Ground state of 12 particles with the inverse-cube repulsion 1/r³ in a hard-walled disc

12 identical classical particles are confined to the disc ρ ≤ 1 in 2 dimensions. Each of the 66 pairs adds v = 1/r³, with r the straight-line distance. Enclose the lowest energy E₀ over all configurations.

Bounds, including the cost of any other n, are rounded outwards (lower ones down, upper ones up). Gaps come from the printed bounds, and shares of the gap are rounded so that they add up.

The tangent in r² at r = 1.48 gives v ≥ 0.77117 − 0.21125r² (rounded outwards). All points lie in a ball of squared radius 1, so Σ_pairs r² ≤ 144, and E₀ ≥ 20.4. A regular 12-gon at ρ = 1 has the distances 0.518, 1, 1.414, 1.732, 1.932, 2. Unrounded, they give v = 7.21, 1.00, 0.354, 0.192, 0.139, 0.125, so E₀ ≤ 107.5.

The best of 600 numerical descents (2 mirror lines), with its particles grouped by ρ, and with distances and energies from the unrounded positions:
particles | ρ | azimuths φ (°) | nearest r | Σv within
2 | 0.314 | 126 306 | 0.629 | 4.0216
10 | 1 | 0 36 71 107 144 180 216 251 287 324 | 0.61 to 0.62 | 53.0002
Pairs between rows add 25.1494. The total, verified and rounded up, gives E₀ ≤ 82.172.

Let K(x, x′) = Σ_m K_m(ρ, ρ′) cos m(φ − φ′). If each K_m is a positive semidefinite form in a few functions of ρ, then Σ_ij K, with i = j included, is a sum of squares. Subtracting it and sharing the one-body terms among the pairs gives E₀ ≥ 66 min [v − 2K(x, x′) + W(x) + W(x′)] with W = −K(x, x)/11. With functions adapted to the trial configuration above, a semidefinite program picks K at sampled positions, and the minimum is then bounded rigorously on small cells that cover all positions. Its dual, the relaxed optimum, is a pair distribution that no configuration need have. The table gives its (uncertified) particle count and mean ρ in zones cut midway between the rows above. Gaps are relative to 12a|v′(a)| = 155, with a = 0.615 the median nearest distance.
functions for m = 0, 1, … | relaxed optimum | lower bound | gap | seconds
3 1 1 1 | 0.02 at 0.25, 11.98 at 1 | 51.2 | 20% | 6.5
4 2 2 1 1 | 1.01 at 0.01, 10.99 at 1 | 63.0 | 12% | 6.3
5 3 3 2 2 1 1 1 | 2.03 at 0.32, 9.97 at 1 | 81.219 | 0.61% | 8.3
6 5 4 4 3 3 2 2 2 1 1 1 | 2.19 at 0.33, 9.81 at 1 | 81.982 | 0.12% | 8.7
8 7 6 6 5 5 4 4 3 3 2 2 2 2 1 1 1 | 2.14 at 0.33, 9.86 at 1 | 82.032 | 0.090% | 12

A harmonic costs nothing on a thin ring where its own sum vanishes. On the trial's largest row, the unrounded angles give Σ_ij cos m(φ − φ′) = 0, 0.01, 0, 0.0007, 0, 0.002, 0, 0.15, 0, 99.53, 0, 0.34, 0, 0.01 for m = 1 to 14. Of the best kernel's gap of 0.140 (with shares from unrounded values), 50% is the trial's Σ_ij K, led by m = 2 (25%), m = 6 (17%) and m = 12 (3%). Passing from sampled positions to whole cells loses 20%, and the rest is pairs above the minimum.

The number n of particles with ρ < 0.65625 is 2 in the trial and 2.14 in the best kernel's relaxed optimum. Once n is fixed, pairs with two, one or no particles there can have separate minima. For n = 2 a new kernel gives 1 × (−1.808973) + 20 × 1.389036 + 45 × 1.246915 ≥ 82.082. One more kernel is made for n = 0 to 1 together and one for n = 3 to 12 together (30 s in all), and each n takes the best bound from any kernel, the earlier ones included:
n | E, at least
0 | 102.576
1 | 87.523
2 | 82.082
3 | 83.681
4 | 87.666
5 to 12 | 91.737
Every ground state thus has n = 2, and any other n costs at least 1.5 more. In all, 82.082 ≤ E₀ ≤ 82.172, a gap of 0.058% against the tangent's 40%.